The order of the low levels of two electrons on charges 1, 1/2 and 1/2 (line, R = 2 bohr)

Two electrons move in the continuum around fixed point charges: X(1), X(2) and X(3) lie on a line in that order, with spacing R, where R = 2. In atomic units Ĥ = h₁ + h₂ + 1/r₁₂, with h = −∇²/2 − 1/r_X(1) − (1/2)/r_X(2) − (1/2)/r_X(3). Energies omit the Coulomb energy among the centres, (1/4)/2 + (1/2)/2 + (1/2)/4 = 0.5. The point group is C∞v, of whose rotations about the z axis only multiples of 45° are used to sort the states. Levels are numbered 1¹Σ⁺, 2¹Σ⁺, … in each sector. How much of their order can be proved?

Bounds are rounded outwards (lower ones down, upper ones up). Gaps come from the printed numbers.

The states of h below −0.096 are counted by the eigenvalues above 1 of its Birman–Schwinger kernel. Expanding that in 1518 Sturmians, with a bound on the rest, shows that eigenvalue number 31 is at most 0.97, so there are only 30: 10×σ + 6×π + 3×δ + φ. Gaussian orbitals |i⟩ approximate those, and 3×σ + 2×π more allow for correlation. Bounds on their residuals prove h ≥ Σ eᵢ|i⟩⟨i| − 0.096(1 − P), where P projects on all 37. These are the main ones used below, with their radius about the centre of charge, their mean inverse distance from each kind of centre (which shows where they sit) and their e:

orbital | √⟨r²⟩ | ⟨1/r_X(1)⟩ | ⟨1/r_X(2)⟩ | ⟨1/r_X(3)⟩ | e
1σ | 1.92 | 0.94 | 0.63 | 0.31 | −0.9054
2σ | 2.72 | 0.48 | 0.56 | 0.59 | −0.5818
1π | 3.63 | 0.34 | 0.35 | 0.27 | −0.3800
3σ | 4.80 | 0.30 | 0.33 | 0.25 | −0.3276

Without repulsion a configuration has its bare energy, the sum of its e. A state with an electron outside P is only known to lie above −0.9054 − 0.096 = −1.0014, a ceiling on every bound from these orbitals. Bazley's projection restores part of the repulsion: by Cauchy–Schwarz, 1/r₁₂ is at least the operator that is (Q r₁₂ Q)⁻¹ on a set Q of configurations and 0 elsewhere, so that replacement lowers every level. Here Q holds all 1369 products, and the true Ĥ in the same space gives upper bounds (30 s). Each gap is relative to the level's distance below the one-electron ion at −0.905.

level | leading configuration (uncertified) | its bare energy | lower | upper | gap
1¹Σ⁺ | (1σ)² 78% | −0.9054 − 0.9054 = −1.8108 | −1.331 | −1.315 | 3.9%
1³Σ⁺ | 1σ 2σ 93% | −0.9054 − 0.5818 = −1.4872 | −1.200 | −1.195 | 1.7%
2¹Σ⁺ | 1σ 2σ 57% | −0.9054 − 0.5818 = −1.4872 | −1.106 | −1.090 | 8.6%
1³Π | 1σ 1π 75% | −0.9054 − 0.3800 = −1.2854 | −1.032 | −1.028 | 3.3%
2³Σ⁺ | 1σ 3σ 67% | −0.9054 − 0.3276 = −1.2330 | −1.021 | −1.019 | 1.8%
1¹Π | 1σ 1π 57% | −0.9054 − 0.3800 = −1.2854 | −1.018 | −1.014 | 3.7%
3¹Σ⁺ | 1σ 3σ 41% | −0.9054 − 0.3276 = −1.2330 | −1.008 | −1.004 | 4.0%

The same calculation puts every other level at −1.002 or above, so exactly 3·1 + 1·2 + 2·3 + 1·6 = 17 states lie lower, counting each level's spin and spatial degeneracy. The proved order is 1¹Σ⁺ < 1³Σ⁺ < 2¹Σ⁺ < 1³Π < 2³Σ⁺ < 1¹Π < 3¹Σ⁺. Repulsion puts 2³Σ⁺ below 1¹Π, although 1σ 3σ starts 0.0524 above 1σ 1π.

Separate Temple–Lehmann bounds with correlated Gaussians narrow 1¹Σ⁺ to [−1.3179526, −1.3179403], 1³Σ⁺ to [−1.1965244, −1.1965014], 2¹Σ⁺ to [−1.09385, −1.09366] and 1³Π to [−1.029574, −1.029280].

Where one configuration makes up at least half of both a triplet and a singlet of the same symmetry, the best of these enclosures test Hund's rule. The means are those of the pure configuration in each spin:

configuration | levels | ⟨r₁₂⟩ | ⟨1/r₁₂⟩ | singlet − triplet | lower level
1σ 2σ | 1³Σ⁺, 2¹Σ⁺ | 3.65, 2.87 | 0.316, 0.491 | [0.1026514, 0.1028644] | triplet
1σ 1π | 1³Π, 1¹Π | 3.94, 3.56 | 0.299, 0.366 | [0.011280, 0.015574] | triplet